Squares of differential operators for a position-dependent mass

(a) On the line, with p = −i d/dx, let H = px²p + p² + 3x⁴ + (1/2)x². Enclose E₀, the infimum of ⟨H⟩.
(b) As in (a), with H = 2px²p + p² + 3x⁴ + (1/2)x².

Bounds are rounded outwards (lower ones down, upper ones up). Gaps and percentages come from the rounded numbers as printed.

(a) H is real, so take ψ real. Products are reduced by parts: ∫fψψ′ = −½∫f′ψ².

The squares
  3‖x²ψ − (7/18)ψ‖² = ⟨3x⁴ − (7/3)x² + 49/108⟩
  ‖xψ′‖² = ⟨px²p⟩
  ‖ψ′ + (5/3)xψ‖² = ⟨p² + (25/9)x² − 5/3⟩
  (1/18)‖xψ‖² = ⟨(1/18)x²⟩
add up to ⟨H − 131/108⟩, so E₀ ≥ 131/108 > 1.212.

Mixing xψ′ into the squares does better:
  3‖x²ψ + (5/9)xψ′ + (5/72)ψ‖² = ⟨(25/27)px²p + 3x⁴ − (55/12)x² − 175/1728⟩
  (2/27)‖xψ′ + (1/8)ψ‖² = ⟨(2/27)px²p − 7/864⟩
  ‖ψ′ + (9/4)xψ‖² = ⟨p² + (81/16)x² − 9/4⟩
  (1/48)‖xψ‖² = ⟨(1/48)x²⟩
These add up to ⟨H − 151/64⟩, so E₀ ≥ 151/64 > 2.359.

The state e^(−x²) has ⟨px²p⟩ = 3/4, ⟨p²⟩ = 1, ⟨x⁴⟩ = 3/16 and ⟨x²⟩ = 1/4, so E₀ ≤ 3/4 + 1 + 9/16 + 1/8 = 39/16 < 2.438.

So 2.359 ≤ E₀ ≤ 2.438, a gap of 4.1% of the height above the least value of H's Weyl symbol (1.92). Numerically (uncertified) E₀ ≈ 2.4223. On the same scale the lower bounds 1.212 and 2.359 miss it by 63% and 3.3%, and the upper by 0.82%.

(b) The squares
  3‖x²ψ − (2/9)ψ‖² = ⟨3x⁴ − (4/3)x² + 4/27⟩
  2‖xψ′‖² = ⟨2px²p⟩
  ‖ψ′ + (4/3)xψ‖² = ⟨p² + (16/9)x² − 4/3⟩
  (1/18)‖xψ‖² = ⟨(1/18)x²⟩
add up to ⟨H − 32/27⟩, so E₀ ≥ 32/27 > 1.185.

Mixing xψ′ into the squares does better:
  3‖x²ψ + (4/5)xψ′ + (7/30)ψ‖² = ⟨(48/25)px²p + 3x⁴ − (29/5)x² − 119/300⟩
  (2/25)‖xψ′ + (1/2)ψ‖² = ⟨(2/25)px²p − 1/50⟩
  ‖ψ′ + (5/2)xψ‖² = ⟨p² + (25/4)x² − 5/2⟩
  (1/20)‖xψ‖² = ⟨(1/20)x²⟩
These add up to ⟨H − 35/12⟩, so E₀ ≥ 35/12 > 2.916.

The state e^(−x²) has ⟨px²p⟩ = 3/4, ⟨p²⟩ = 1, ⟨x⁴⟩ = 3/16 and ⟨x²⟩ = 1/4, so E₀ ≤ 3/2 + 1 + 9/16 + 1/8 = 51/16 < 3.188.

So 2.916 ≤ E₀ ≤ 3.188, a gap of 13% of the height above the least value of H's Weyl symbol (2.11). Numerically (uncertified) E₀ ≈ 3.1117. On the same scale the lower bounds 1.185 and 2.916 miss it by 91% and 9.3%, and the upper by 3.6%.